Bounds on the charge gap of the trityl radical in the Hubbard model

The molecule is C₁₉H₁₅, with the SMILES c1ccc([C](c2ccccc2)c2ccccc2)cc1. Its 19 carbons, numbered in that order, have one π orbital each, and the 21 bonds are 1–2–…–11, 12–13–14–15–16–17, 18–19, 1–19, 4–18, 5–12, 6–11 and 12–17. The Hamiltonian is H = −t Σ hᵢⱼ + U Σ nᵢ↑nᵢ↓, where hᵢⱼ = Σσ (c†ᵢσ cⱼσ + h.c.) hops along a bond. Here t = 1 and U = 4, so energies are in units of t.

E(N) is the lowest energy of this finite lattice model with N π electrons and any spin. We bound Δ = E(20) + E(18) − 2E(19), the model's ionization energy less its electron affinity.

Bounds are rounded outwards (lower ones down, upper ones up). Differences and percentages come from the printed numbers.

The Hückel levels are ±2.394, ±2 (twice), ±1.506, ±1 (five times) and 0, so 19 free electrons leave an open shell, with one in the orbital at 0. The graph is bipartite, so particle–hole symmetry gives E(20) = E(18) + 4.

energy | N = 18 | N = 19 | N = 20 | second difference
free electrons | −25.800 | −25.800 | −25.800 | 0.000
least interaction energy | 0 | 0 | 4 | 4
best determinant found (upper bounds) | −10.659 | −9.758 | −6.659 | 2.198
matrix-product state (upper bounds) | −13.467 | −12.031 | −9.467 | 1.128

To prove Δ > 0, lower bounds on E(18) and E(20) must add up to more than 2×(−12.031) = −24.062. For each N we minimize ⟨H⟩ over moments for which ⟨A†B⟩ is a positive semidefinite matrix and ⟨A†(Σnᵢ − N)⟩ = 0, averaging over the 48 permutations of the atoms that preserve H, and verify the dual solution in interval arithmetic. For N = 19 every multiplet has a member with total Sᶻ = ½, so that is fixed too. Rung 0 draws A and B from 1, cᵢσ, nᵢ, nᵢ↑nᵢ↓, cᵢ↑cᵢ↓ and the spins Sᵢ, and each later rung adds a family, all together with adjoints, spin-rotated images and i ↔ j.

rung | added | most moments | seconds | E(18) ≥ | E(19) ≥ | E(20) ≥ | Δ ≥ | Δ ≤
0 | – | 188 | 0.7 | −25.801 | −25.801 | −21.801 | −23.540 | 28.668
1 | nᵢ↓cᵢ↑ on the 19 atoms | 251 | 0.8 | −15.403 | −13.763 | −11.403 | −2.744 | 4.592
2 | Sᶻᵢcⱼ↑ + S⁻ᵢcⱼ↓ on the 21 bonds | 474 | 2.7 | −14.554 | −12.904 | −10.554 | −1.046 | 2.874
3 | Sᶻᵢcₖ↑ + S⁻ᵢcₖ↓ on the 27 pairs i, k two bonds apart | 940 | 8.7 | −14.241 | −12.599 | −10.241 | −0.420 | 2.264
4 | nᵢcⱼ↑ on the 21 bonds | 1413 | 27 | −14.163 | −12.574 | −10.163 | −0.264 | 2.214
5 | c†ᵢσ cⱼσ′ and cᵢσ cⱼσ′ on the 21 bonds | 1683 | 41 | −14.159 | −12.568 | −10.159 | −0.256 | 2.202
6 | c†ⱼ↓cᵢ↑cᵢ↓ on the 21 bonds | 2253 | 69 | −13.995 | −12.453 | −9.995 | 0.072 | 1.972

Rung 6 is the first to prove Δ > 0. By the last, 19 electrons are favoured over both 18 and 20 for every chemical potential between −12.031 + 13.995 = 1.964 and −9.995 + 12.031 = 2.036. Rung 6 shows that the determinants' 2.198 is too high. The last brackets on the three energies are 0.528, 0.422 and 0.528 wide, which makes that on Δ 1.900 wide, or 168% of the trial states' |Δ|.

Rung 6 gives these bounds when it is told less about the sector.

rung 6 with | E(18) ≥ | E(19) ≥ | E(20) ≥ | Δ ≥ | Δ ≤
no condition on Sᶻ | −13.995 | −12.489 | −9.995 | 0.072 | 2.044
only ⟨Σnᵢ⟩ = N | −13.995 | −12.489 | −9.995 | 0.072 | 2.044

These are some of the last rung's uncertified moments, with the symmetry-averaged trial states' in brackets.

moment | N = 18 | N = 19 | N = 20
⟨n₁⟩ | 0.952 (0.956) | 1.000 (1.000) | 1.048 (1.044)
⟨n₂⟩ | 0.964 (0.972) | 1.000 (1.000) | 1.036 (1.028)
⟨n₃⟩ | 0.949 (0.948) | 1.000 (1.000) | 1.051 (1.052)
⟨n₄⟩ | 0.930 (0.937) | 1.000 (1.000) | 1.070 (1.063)
⟨n₅⟩ | 0.875 (0.803) | 1.000 (1.000) | 1.125 (1.197)
Σ⟨nᵢ↑nᵢ↓⟩ | 1.751 (1.927) | 2.057 (2.152) | 2.751 (2.927)

For other values of U rung 6 gives:

U | E(18) | E(19) | E(20) | Δ ≥ | trial Δ | Δ ≤
1 | [−21.849, −21.789] | [−21.428, −21.369] | [−20.849, −20.789] | 0.040 | 0.160 | 0.278
2 | [−18.582, −18.410] | [−17.757, −17.594] | [−16.582, −16.410] | 0.024 | 0.368 | 0.694
8 | [−9.476, −8.646] | [−7.195, −6.753] | [−1.476, −0.646] | 2.554 | 4.214 | 5.098
16 | [−6.223, −5.631] | [−3.724, −3.500] | [9.777, 10.369] | 10.554 | 11.738 | 12.186